Error bounds on the local spin of S in SH₂Cl⁺

SH₂Cl⁺ has the mirror plane yz, with z pointing from S to Cl and the SH₂ bisector tilted by ω from −z towards +y. It has S–H = 1.37 Å, S–Cl = 2.03 Å, ∠HSH = 94° and ω = 76°. Ĥ is the Coulomb Hamiltonian of 14 electrons (20 more are frozen) in 10 orbitals: 9a′² 10a′² 3a″² 11a′² 12a′² 4a″² 13a′² of Hartree–Fock (RHF) in cc-pVDZ, and the 3 virtual combinations closest to the STO-3G space. Its rounded integrals define a finite-basis problem, not the continuum one. Energies are in mEh, with totals counted from E(RHF) = −857.863 Eh. The Fock levels are 9a′ −1432 (53% on Cl), 10a′ −1249, 3a″ −918 (52% on S), 11a′ −873 (50% on S), 12a′ −801 (57% on S), 4a″ −718 (94% on Cl), 13a′ −698 (77% on Cl), 14a′ −112 (51% on S), 5a″ 46 (53% on H) and 15a′ 113 (58% on H). Percentages are uncertified weights of orbitals on sets of like atoms and, below, of vectors in excitations i → a of the RHF determinant (only the largest are listed).

ψ is the lowest of 2528 ¹A′ states (in Cs), and A is the local spin of S, S² of the electrons in its valence atomic orbitals. Operators are projected on these states. Atomic orbitals are the valence STO-3G functions, projected on the active orbitals and Löwdin-orthogonalized. Enclose ⟨A⟩ in ψ from the means E, a and standard deviations σ, Δ of Ĥ, A in trial states φ: the normalized Møller–Plesset wavefunctions through a given order. A sharp floor under the second level may be used. Bounds are rounded outwards. Widths are taken from the printed bounds; other table entries, intermediate steps and diagnostics use unrounded values.

As an exception, ratios quoted in the text come from the printed numbers. Bounds on sin θ are rounded up, and the worst-case cos θ down.

On the ¹A′ states, verified factorizations give A₋ = 0 ≤ A ≤ A₊ = 3.75. The determinant's Δ² = 0.982² is 14% 3a″² → 5a″², 7.3% 3a″ 11a′ → 14a′ 5a″ and 7.0% 3a″ 12a′ → 14a′ 5a″, and its σ² = 278² is 11% 3a″² → 5a″², 8.8% 3a″ 11a′ → 5a″ 15a′ and 6.1% 12a′² → 14a′². The second ¹A′ level (87% 13a′ → 14a′), rounded down, is β = 173. A verified Cholesky factorization of Ĥ − β plus a rank-one term proves that only ψ lies below it (this step needs the whole matrix, and is not timed below).

Write ψ = φ cos θ + χ sin θ, with χ ⊥ φ. Any admixture of levels above β adds to the spread of φ's energy, so (Temple, Eckart) tan θ ≤ σ/(β − E), which for order 1 is 95.89/(173 + 51.3): at worst, sin θ = 0.3931 and cos θ = 0.9194. If B ⪰ 0 has mean b in φ, Cauchy–Schwarz gives ⟨B⟩ ≥ ⟨ψ|B|φ⟩²/b ≥ (b cos θ − Δ sin θ)²/b for a positive bracket (Weinhold). Here a = 1.274 and Δ = 1.059. For B = A the bracket is 1.274×0.9194 − 1.059×0.3931 = 0.755, so ⟨A⟩ ≥ 0.755²/1.274 ≈ 0.44. For B = 3.75 − A the bracket is 2.476×0.9194 − 1.059×0.3931 = 1.860, so ⟨A⟩ ≤ 3.75 − 1.860²/2.476 ≈ 2.36.

The same steps for each trial state, with the milliseconds taken to find it, give:
φ | dimension | ms | E | σ | a | Δ | sin θ ≤ | lower | upper
RHF | 1 | <0.1 | 0.0 | 278 | 1.104 | 0.982 | 0.850 | A₋ | 3.63
order 1 | 136 | 7 | −51.3 | 95.9 | 1.274 | 1.06 | 0.394 | 0.44 | 2.36
order 2 | 1528 | 12 | −57.6 | 42.1 | 1.343 | 1.09 | 0.180 | 0.94 | 1.80
order 3 | 2528 | 18 | −58.8 | 19.6 | 1.374 | 1.11 | 0.0843 | 1.18 | 1.58
order 4 | 2528 | 25 | −59.0 | 9.34 | 1.388 | 1.11 | 0.0403 | 1.29 | 1.49
order 6 | 2528 | 43 | −59.1 | 2.19 | 1.397 | 1.12 | 0.00943 | 1.376 | 1.419
order 8 | 2528 | 55 | −59.1 | 0.569 | 1.399 | 1.12 | 0.00246 | 1.393 | 1.405

The RHF value, 1.1043, is first excluded by order 3, and order 8 proves that correlation in this space raises ⟨A⟩ by 0.288 to 0.301. The width at order 8 is 4.1% of 0.296, the distance from RHF's 1.104 to the uncertified true 1.400.

Diagonalization (uncertified) gives E₀ = −59.10 and ⟨A⟩ = 1.3997, and locates the slack. For some of the trial states, the table compares the bound on sin θ that an exact E₀ would allow with the true value, and then shows what the error χ is made of and how much it changes ⟨A⟩:
φ | E − E₀ | Eckart's √((E − E₀)/(β − E₀)) | true sin θ | χ | cosine of χ and (A − a)φ | linear term, sin 2θ ⟨χ, Aφ⟩ | ⟨A⟩ − a
order 1 | 7.8 | 0.19 | 0.087 | 77% doubles | 0.66 | 0.12 | 0.13
order 2 | 1.5 | 0.080 | 0.039 | 66% doubles | 0.66 | 0.055 | 0.056
order 3 | 0.31 | 0.037 | 0.018 | 57% doubles | 0.64 | 0.025 | 0.026
order 4 | 0.067 | 0.018 | 0.0083 | 52% doubles | 0.62 | 0.012 | 0.012
order 6 | 0.0035 | 0.0040 | 0.0019 | 46% doubles | 0.57 | 0.0024 | 0.0024

At order 2, the bound on sin θ is 4.6 times the truth: it allows for an error only 232 above E₀, while the root-mean-square excitation is 1090.

With order 8's sin θ ≤ 0.00246, other observables are bounded too:
observable | range | RHF | a | Δ | lower | upper
dipole moment μ_z, Σqz over all charges q, about the centre of nuclear charge (in D) | [−20.7, 51.2] | −3.812 | −3.630 | 5.88 | −3.659 | −3.600
number of promoted electrons, the total occupation of the orbitals that RHF leaves empty | [0, 6] | 0 | 0.0985 | 0.439 | 0.0963 | 0.1008

Varying S–Cl, with new orbitals, order 8 gives:
S–Cl | β − E | σ | sin θ ≤ | range | a | Δ | lower | upper
1.80 Å | 352 | 0.409 | 0.00117 | [0, 3.75] | 1.3489 | 1.10 | 1.3463 | 1.3515
2.03 Å | 232 | 0.569 | 0.00246 | [0, 3.75] | 1.399 | 1.12 | 1.393 | 1.405
2.40 Å | 108 | 0.982 | 0.00906 | [0, 3.75] | 1.490 | 1.15 | 1.469 | 1.512
2.70 Å | 56 | 1.42 | 0.0255 | [0, 3.75] | 1.56 | 1.17 | 1.50 | 1.63
3.20 Å | 18 | 3.16 | 0.175 | [0, 3.75] | 1.66 | 1.19 | 1.22 | 2.12

So ⟨A⟩ rises at each step up to 2.40 Å.